Delsarte–Yudin bounds for 18 particles on the sphere S⁷ with the dome-shaped repulsion max(0, 1 − (r/1.7)²)²

N = 18 classical particles lie on the unit sphere in ℝ⁸, and r is the chord between two. The energy E sums max(0, 1 − (r/1.7)²)² over all 153 pairs, and E₀ is its minimum. Particles may coincide.

Bounds are rounded outwards (lower ones down, upper ones up). Gaps and the slack on the trial come from the printed bounds.

Write max(0, 1 − (r/1.7)²)² as f(t), with t = x·y = 1 − r²/2. The zonal polynomials of S⁷ are P₁ = t, P₂ = (8t² − 1)/7, P₃ = (10t³ − 3t)/7, P₄ = (40t⁴ − 20t² + 1)/21, P₅ = (56t⁵ − 40t³ + 5t)/21, … By the addition theorem, each structure factor S_k = 1 + (1/9) Σ_pairs P_k(t) is a sum of squares. For h = Σ c_k P_k,
E = 162 c₀ − 9 h(1) + Σ_pairs (f − h) + 9 Σ_(k≥1) c_k S_k,
so E₀ ≥ 162 c₀ − 9 h(1) if h ≤ f and c₁, c₂, … ≥ 0. Numerically f = 0.153 + 0.436 P₁ + 0.392 P₂ + 0.0468 P₃ − 0.0547 P₄ + 0.0383 P₅ − 0.00334 P₆ + … The negative P₄ term rules out h = f.

Linear programs find h, and interval arithmetic proves h ≤ f. The dual optimum (uncertified) gives a particle w partners at each contact point t, and its first negative S_k shows the least degree worth trying next.
degree | t (w) with w ≥ 0.01 | f(t) | lower bound | next S_k ≤ −0.002 (k ≤ 14) | seconds
1 | −0.059 (17) | 0.071 | 10.92 | S₂ = −1.4 | 0.03
2 | −1 (1.2), 0.016 (15.8) | 0, 0.102 | 14.407 | S₃ = −0.35 | 0.03
3 | −1 (1.1), 0 (15.8), 1 (0.13) | 0, 0.095, 1 | 14.568 | – | 0.03

The best of 300 descents has, numerically, the same distances around every particle. Its pairs lie at t = −1 (×9), −1/8 (×72), 1/8 (×72), where f = 0, 0.04904, 0.1556. Its S_k start 0, 0, 0, 2.5, 0, 1.8. Its verified energy gives 14.568 ≤ E₀ ≤ 14.735. Random positions average 23.413, so the correlation energy (the amount that the upper bound saves) is 8.678. Relative to the correlation energy, the gap is 44% at degree 1, 3.8% at 2 and 1.9% at 3.

A short certificate is exactly
h = 0.14548 + 0.4484 P₁ + 0.3545 P₂ + 0.0516 P₃,
with h ≤ f proved on 15 subintervals. It has h(1) = 0.99998 against f(1) = 1, so E₀ ≥ 14.567. Its slack on the trial is 0.168. From unrounded values, the S_k supply under 0.1% of that. The table shares out the rest, assigning the trial's pairs to the nearest local minimum of f − h.
t | P₁, P₂, P₃ | f | h | pairs | share of slack
−1 | −1, 1, −1 | 0 | −0.00002 | 9 | 0.1%
0.0003 | 0.0003, −0.143, −0.0001 | 0.09497 | 0.09497 | 144 | 99.9%
1 | 1, 1, 1 | 1.00000 | 0.99998 | 0 | 0%

The same h gives E₀ ≥ 0.07274N² − 0.49999N for every N.
N | lower | upper
16 | 10.621600 | 10.621904
17 | 12.522 | 12.705
18 | 14.567 | 14.735
19 | 16.759 | 17.081
20 | 19.096 | 19.466